A two-electron InN quantum dot in a magnetic field

Two electrons move in a continuous plane with ħω₀ = 2 meV of parabolic confinement and a perpendicular field of 4 T. InN is modelled by one band with m* = 0.07, dielectric constant 15 and |g*| = 1.7, taking 1 hartree = 27211.4 meV and μ_B = 0.057884 meV/T as exact. Is the ground state a singlet or a triplet?

Bounds on ε, on energies and on the fields at which levels change order are rounded outwards (lower ones down, upper ones up). Percentages come from the printed bounds.

In meV, ½ħω_c = 0.057884 × 4/0.07 = 3.30766, ħω = √(2² + 3.30766²) = 3.86531, and the effective hartree is 27211.4 × 0.07/15² = 8.46577. So the relative motion is p² + r²/4 + λ/r with λ = √(8.46577/3.86531) = 1.47993. If λ/r raises its lowest level of angular momentum m by ε, the energy is 3.86531(2 + m + ε) − 3.30766m, less 1.7 × 0.057884 × 4 = 0.39361 for the triplets of odd m. Only m ≥ 0 can win.

In the free state, Bazley gives ε ≥ min(λ/⟨r⟩, 2), and first order ε ≤ λ⟨r⟩/(2m + 1). The tangent 1/r ≥ 3/2a − r²/2a³ leaves an oscillator.
m | ⟨r⟩ | Bazley | a | tangent | first order
0 | √(π/2) | 1.180 | 1.7 | 1.3058 + 1(√0.3975 − 1), so 0.936 | 1.855
1 | (3/2)√(π/2) | 0.787 | 2.2 | 1.0090 + 2(√0.7220 − 1), so 0.708 | 0.928
2 | (15/8)√(π/2) | 0.629 | 2.6 | 0.8538 + 3(√0.8316 − 1), so 0.589 | 0.696
3 | (35/16)√(π/2) | 0.539 | 2.9 | 0.7655 + 4(√0.8786 − 1), so 0.514 | 0.580
4 | (315/128)√(π/2) | 0.479 | 3.2 | 0.6937 + 5(√0.9097 − 1), so 0.462 | 0.508

Now let f be that state times n powers of r. Rayleigh–Ritz gives upper bounds, and the inner projection λ/r ≥ λ|g⟩⟨g|r|g⟩⁻¹⟨g|, on the functions g = (free Hamiltonian − energy)f, gives lower ones.
m | at λ = 0 | simple bounds | n = 8
0 | 7.731 | [12.291, 14.901] | [13.01496, 13.01497]
1 | 7.895 | [10.936, 11.482] | [11.23360, 11.23361]
2 | 8.846 | [11.277, 11.537] | [11.44559, 11.44560]
3 | 9.010 | [11.093, 11.252] | [11.20529, 11.20530]
4 | 9.961 | [11.812, 11.925] | [11.89445, 11.89446]
The tangent at a = 3.5 puts m = 5 above 11.762 even with the Zeeman term, and rises by about 0.42 for each further m. So the ground state is the m = 3 triplet, with the m = 2 singlet 0.24029 to 0.24031 meV higher. Of the listed m, the simple bounds would leave m = 1 and 3 open.

The first five m have these energies at other fields, where a higher m may lie lower.
B (T) | ħω | λ | m = 0 | m = 1 | m = 2 | m = 3 | m = 4
0 | √(4 + 0²) = 2.000 | 2.057 | [7.514, 7.515] | [8.343, 8.344] | [9.847, 9.848] | [11.567, 11.568] | [13.383, 13.384]
1 | √(4 + 0.8269²) = 2.164 | 1.978 | [8.021, 8.022] | [8.013, 8.014] | [8.927, 8.928] | [9.873, 9.874] | [11.117, 11.118]
2 | √(4 + 1.654²) = 2.595 | 1.806 | [9.324, 9.325] | [8.632, 8.633] | [9.188, 9.189] | [9.608, 9.609] | [10.535, 10.536]
6 | √(4 + 4.961²) = 5.349 | 1.258 | [17.135, 17.136] | [14.463, 14.464] | [14.547, 14.548] | [13.862, 13.863] | [14.529, 14.530]
8 | √(4 + 6.615²) = 6.911 | 1.107 | [21.327, 21.328] | [17.870, 17.871] | [17.918, 17.919] | [16.872, 16.873] | [17.598, 17.599]
12 | √(4 + 9.9230²) = 10.123 | 0.9145 | [29.649, 29.650] | [24.807, 24.808] | [24.904, 24.905] | [23.242, 23.243] | [24.188, 24.189]

These selected pairs of levels provably change order:
m | n | between (T) | width/upper end | time
0 and 1 | 2 | 0.952 and 1.020 | 6.7% | 0.29 s
0 and 1 | 3 | 0.98945 and 0.98980 | 0.035% | 0.24 s
0 and 1 | 4 | 0.98953 and 0.98955 | 0.0020% | 0.22 s
1 and 3 | 8 | 3.92199 and 3.92200 | 0.00025% | 0.25 s